Two unequal rooms joined by three doors

The hard box 0 < x < 8, 0 < y < 10 has a thin hard wall at x = 5, open for 0 < y < 1, 2 < y < 5 and 6 < y < 10. Bound the lowest levels of the continuum −∇².

Bounds, including those on the lowest level's shift, are rounded outwards (lower ones down, upper ones up). Gaps, percentages and the shift come from the printed numbers.

Without the wall, the first levels are 41π²/1600 = 0.2529 and 89π²/1600 = 0.5490. With the doors shut, the first is π²/20 = 0.4934802. At energy E, the mode sin qy with q = mπ/10 has κ = √(q² − E), and with unit value at the wall and zero at both ends, its slope drops there by D = κ(coth 5κ + coth 3κ).

Weinstein's method lowers the levels by relaxing ψ = 0 on the wall to the single condition ∫gψ dy = 0. Take g = 2 on (1, 1.25), 2 on (1.25, 1.75), 8 on (1.75, 2), 12 on (5, 5.25), 5 on (5.25, 5.75) and 12 on (5.75, 6), so that G = ∫g sin qy dy = [2 cos(q) + 6 cos(7q/4) − 8 cos(2q) + 12 cos(5q) − 7 cos(21q/4) + 7 cos(23q/4) − 12 cos(6q)]/q. At E = 0.392:

m | κ | D | G | G²/D ≤
1 | 0.541575i | −1.1986 | 10.0876 | −84.89
2 | 0.05277 | 0.5407 | 0.406 | 0.31
3 | 0.7045 | 1.431 | −3.840 | 10.31
4 | 1.0896 | 2.182 | 7.4105 | 25.17
5 | 1.4406 | 2.882 | 6.792 | 16.01
6 | 1.778 | 3.556 | −5.644 | 8.96
7 | 2.108 | 4.216 | −4.390 | 4.58
8 | 2.434 | 4.868 | 3.158 | 2.05
9 | 2.757 | 5.514 | −1.658 | 0.50
10 | 3.0786 | 6.157 | −6.321 | 6.49

The later terms add at most 10.25, for a total of at most −0.26. A negative total means that the constraint removes the one level below E, so λ₁ ≥ 0.392. From above, let ψ solve −∇²ψ = Eψ in each room. Across the doors it is piecewise linear, with 0 at the ends and 0 at 0.5, 4 at 2.5, 6 at 3.5, 5 at 4.5, 5 at 6.5 and 6 at 8. Its transform is F = [−8 sin(2q) + 6 sin(5q/2) + 3 sin(7q/2) + 9 sin(9q/2) − 10 sin(5q) − 10 sin(6q) + 28/3 sin(13q/2) + 11/3 sin(8q)]/q². At E = 0.404:

m | κ | D | F | F²D ≤
1 | 0.55254i | −1.436 | 20.905 | −627.5
2 | 0.09600i | 0.5085 | −3.953 | 8.0
3 | 0.6959 | 1.415 | 6.812 | 65.7
4 | 1.084 | 2.171 | −9.901 | 212.9
5 | 1.436 | 2.873 | −6.728 | 130.1
6 | 1.7746 | 3.549 | 4.417 | 69.3
7 | 2.1053 | 4.211 | 2.501 | 26.4
8 | 2.4316 | 4.863 | −1.118 | 6.1
9 | 2.755 | 5.510 | 0.264 | 0.4
10 | 3.0766 | 6.153 | 2.162 | 28.8

The later terms add at most 75.8, for a total of at most −4. This has the sign of ∫|∇ψ|² − Eψ², so λ₁ ≤ 0.404. With several functions of each kind the sums become matrices, whose negative eigenvalues count the levels. The first row below starts afresh, with a constant g on each piece of wall and a single hat function in each door, and later rows subdivide these, most finely near the wall's tips.

functions g, ψ | λ₁ | λ₂ | λ₃ | λ₄ | λ₁'s gap/shift | time
2, 3 | 0.387 to 0.425 | 0.614 to 0.664 | 0.833 to 0.897 | 1.026 to 1.075 | 39% | 0.2 s
8, 10 | 0.3925 to 0.4003 | 0.6301 to 0.6400 | 0.842 to 0.856 | 1.041 to 1.053 | 8.0% | 0.2 s
16, 23 | 0.3948 to 0.3968 | 0.6324 to 0.6346 | 0.8465 to 0.8498 | 1.043 to 1.047 | 2.0% | 0.3 s
36, 49 | 0.39561 to 0.39579 | 0.6331 to 0.6334 | 0.8478 to 0.8481 | 1.044 to 1.045 | 0.18% | 0.7 s

The shift of λ₁ from the shut room is 0.09769 to 0.09788, and the table divides by the first. That is 41% of what removing the wall would give, with 80% of it open.